Barta bounds for the 3dσ level of AlHe¹⁴⁺ at R = 0.6

An electron in ℝ³ has H = −½Δ − 13/r_A − 2/r_B in atomic units, with A and B fixed 0.6 apart. With ξ = (r_A+r_B)/0.6 and η = (r_B−r_A)/0.6, 3dσ is f(ξ)g(η), where f has no node and g has 2 nodes. We enclose its energy E without any integral.

Bounds are rounded outwards (lower ones down, upper ones up). Gaps come from the printed bounds.

For E = −(50/9)p², 2r_Ar_B(H−E) acts on fg as the sum of
X = −(ξ²−1)∂² − 2ξ∂ + p²(ξ²−1) − 9ξ and Y = −(1−η²)∂² + 2η∂ + p²(1−η²) − 6.6η.
X's lowest eigenvalue α and Y's third β grow with p and cancel at 3dσ, so α + β ≥ 0 at some p proves E ≥ −(50/9)p². Barta's inequality, applied between the nodes, keeps them within the ranges of Xf/f and Yg/g for trial functions with the right numbers of nodes. These ratios have poles unless Xf and Yg vanish at the nodes.

From below, take p = 1.61, t = (ξ−1)/(ξ+1) in [0,1), and f = (ξ+1)^(1.8) e^(−1.61ξ)h(t). Then Xf/f has the term (3.22×2.8 − 9)ξ ≥ 0.016, and the rest is −7.596 − 3.24t − [t(1−t)²h″ + (1 − 4.84t − 2.6t²)h′]/h. Put h = exp(∫v dt) with v = 0.56. That makes the rest
−8.156 − 0.8432t + 2.0832t² − 0.3136t³,
whose turning and end values are −8.1560 at t = 0, −8.2441 at 0.21 and −7.2296 at 1. Adding the ξ term's 0.016, α ≥ −8.229.
Put g = (η+0.07)(η−0.81)exp(∫v dη) with v = ℓ + (η+0.07)(η−0.81)(−0.05 + 0.01η), where ℓ ≈ 1.0782 + 0.1738η has the least degree that makes Yg vanish at −0.07 and 0.81. Then Yg/g = 2.5921 − 6.6η − 2.5921η² − (1−η²)(1.3788 + 0.3398η − 0.0499η² − 0.0025η³ + 0.0075η⁴ − 0.0011η⁵ + 0.0001η⁶) + 2η(1.0810 + 0.2102η − 0.0574η² + 0.01η³) − (−7.0563 − 4.7848η − 0.7292η² + 0.2148η³ − 0.04η⁴), the last bracket coming from differentiating the factor (η+0.07)(η−0.81). That is
8.2695 + 0.0071η − 0.0136η² + 0.0127η³ + 0.0026η⁴ − 0.0014η⁵ + 0.0074η⁶ − 0.0011η⁷ + 0.0001η⁸,
which runs from 8.2488 at η = −1 to 8.2832 at 1. So β ≥ 8.248, α + β ≥ 0.019, and E ≥ −(50/9)(1.61)² ≥ −14.41. Here and below, coefficients are shown rounded, but each step and value uses the exact ones.

From above, take p = 1.55, and f = (ξ+1)^(1.9) e^(−1.55ξ)h(t). Then Xf/f has the term (3.1×2.9 − 9)ξ ≤ −0.01, and the rest is −7.79 − 3.61t − [t(1−t)²h″ + (1 − 4.4t − 2.8t²)h′]/h. Put h = exp(∫v dt) with v = 0.5. That makes the rest
−8.29 − 1.66t + 1.9t² − 0.25t³,
whose turning and end values are −8.290 at t = 0, −8.677 at 0.48 and −8.300 at 1. Adding the ξ term's −0.01, α ≤ −8.30.
Put g = (η+0.07)(η−0.81)exp(∫v dη) with v ≈ 1.078 + 0.174η, which makes Yg vanish at −0.07 and 0.81. Then Yg/g = 2.403 − 6.6η − 2.403η² − (1−η²)(1.336 + 0.375η + 0.030η²) + 2η(1.078 + 0.174η) − (−7.130 − 4.570η − 0.695η²)
= 8.196 − 0.248η − 0.054η² + 0.375η³ + 0.030η⁴,
whose turning and end values are 8.047 at η = −1, 8.265 at −0.43, 8.108 at 0.51 and 8.299 at 1. So β ≤ 8.30, α + β ≤ 0, and E ≤ −(50/9)(1.55)² ≤ −13.34.

At p = 1.61, α's floor −8.229 becomes −10.82 without the coefficient 0.56. At p = 1.61, β's floor 8.248 becomes 7.49 with the node −0.07 at −0.12, 7.50 with the node −0.07 at −0.02, 4.45 with the node 0.81 at 0.76, 4.36 with the node 0.81 at 0.86, 8.08 without the coefficient −0.05 and 8.215 without the coefficient 0.01. Without (ξ+1)^(1.8), Xf/f would fall like −5.78ξ and give no bound.

Tuning p, the nodes and the polynomials in the two exponents, of the listed degrees in t and η, gives these bounds on E. It starts from a fit to the finite-difference results below. The slack is how far the floors lie under α and β at the true p.
degrees | lower | upper | gap/(−E) | slack under α, β | time
0, 2 | −19.9 | −11.9 | 56% | 3, 0.1 | 80 ms
0, 3 | −19.5 | −12.1 | 52% | 3, 0.01 | 0.1 s
1, 4 | −14.30 | −13.69 | 4.3% | 0.04, 0.0003 | 0.1 s
1, 5 | −14.30 | −13.69 | 4.3% | 0.04, 0.0003 | 0.1 s
2, 6 | −14.237 | −14.201 | 0.25% | 0.01, 3×10⁻⁵ | 0.2 s
3, 8 | −14.2128 | −14.2093 | 0.025% | 0.0003, <10⁻⁶ | 0.2 s
4, 10 | −14.21220 | −14.21193 | 0.0019% | 7×10⁻⁵, <10⁻⁶ | 0.4 s

Finite differences, uncertified, give E ≈ −14.2120 and α = −β ≈ −8.245, with g vanishing at η ≈ −0.071 and 0.810.